Diffusion coefficient of an exclusion process with neighbour-dependent hopping

Each site of an infinite chain is empty (0) or holds a particle (1). Strings of adjacent sites change at these rates:
0100 ⇌ 0010: 4 both ways
1100 ⇌ 1010: 4 both ways
1101 ⇌ 1011: 1 both ways
In equilibrium the sites are independent, and 0, 1 have probabilities 1/3, 2/3. Particles are conserved, so there is no gap: if nothing else is conserved, hydrodynamics predicts that a wave of small wave number k relaxes at the rate Dk². Bound the Green–Kubo coefficient D.

Bounds are rounded outwards (lower ones down, upper ones up). Percentages come from the printed bounds, and the one after “at least” is rounded down.

The density is 2/3, and the particle number's variance per site is χ = 2/9. By the Varadhan–Spohn formula, Dχ is the infimum of ΣPc(d + δG)². The sum is over the forward moves, of probability P, rate c and particle displacement d, and δG is the change in any weighted count G of local patterns. G = 0 gives Dχ ≤ (2/81)(4) + (4/81)(4) + (8/81) = 32/81, so D ≤ 16/9.

Upper bounds. Let N count a pattern, with * for any site. Scaling one count optimally removes b²/A, where b = ΣPc·d·δG and A = ΣPc·δG². For G = N(11), the flux Pc splits by (d, δG) as (1, −1): 16/81, (1, 0): 16/81. The best distinct gains from a pattern of up to 4 sites that contains no 0, alone or less its mirror image:
G | b | A | D ≤
N(11) | −16/81 | 16/81 | 0.8889
N(1*1) | 16/81 | 272/729 | 1.308
N(111) | −32/243 | 128/729 | 1.334
N(11*1) | −8/729 | 280/2187 | 1.774
N(1111) | −64/729 | 896/6561 | 1.524
N(1*11) − N(11*1) | 16/729 | 1696/6561 | 1.770
Together, N(11) and N(1*11) − N(11*1) have A = [[1296,576], [576,1696]]/6561 and b = (−16/81, 16/729). The weights −A⁻¹b = (11/9, −1/2) remove b·A⁻¹b, and give D ≤ 0.6420.

Lower bounds. Take other reversible rates a, of either sign, on the same moves, such that forward minus backward rates in a window equal h(window less its last site) − h(window less its first). Then ΣPa·δG = 0 for every G, and Cauchy–Schwarz gives Dχ ≥ (ΣPad)²/Σ(Pa²/c).
With each rule padded to 4 sites, take a = −1 for 0100→0010, 1 for 1101→1011, and otherwise 0. Then h = −[*1*] + [*11] − [1*1] + [11*], where brackets test a pattern. So Dχ ≥ (2/27)²/(17/162), and D ≥ 4/17.

Optimizing over all patterns, or all such rates, within a window:
sites | independent choices of a | D ≥ | D ≤ | seconds
2 | – | – | 0.8889 | 0.01
3 | – | – | 0.8889 | <0.01
4 | 1 | 0.2352 | 0.5965 | <0.01
5 | – | – | 0.5492 | 0.01
6 | 1 | 0.2352 | 0.4641 | 0.03
7 | – | – | 0.4354 | 0.1
8 | 3 | 0.2617 | 0.4019 | 0.6
10 | 11 | 0.2660 | – | 1

So 0.2660 ≤ D ≤ 0.4019, a width of 34% of the upper bound. The uncorrelated estimate G = 0 is too high by at least 342%. With the same rates at other densities (a on 8 sites, G on 7):
density | bound from G = 0 | D ≥ | D ≤
2/11 | 3.306 | 2.254 | 2.468
2/5 | 2.560 | 0.2074 | 0.9420
6/7 | 1.307 | 0.7028 | 0.7128
18/19 | 1.109 | 0.8935 | 0.8940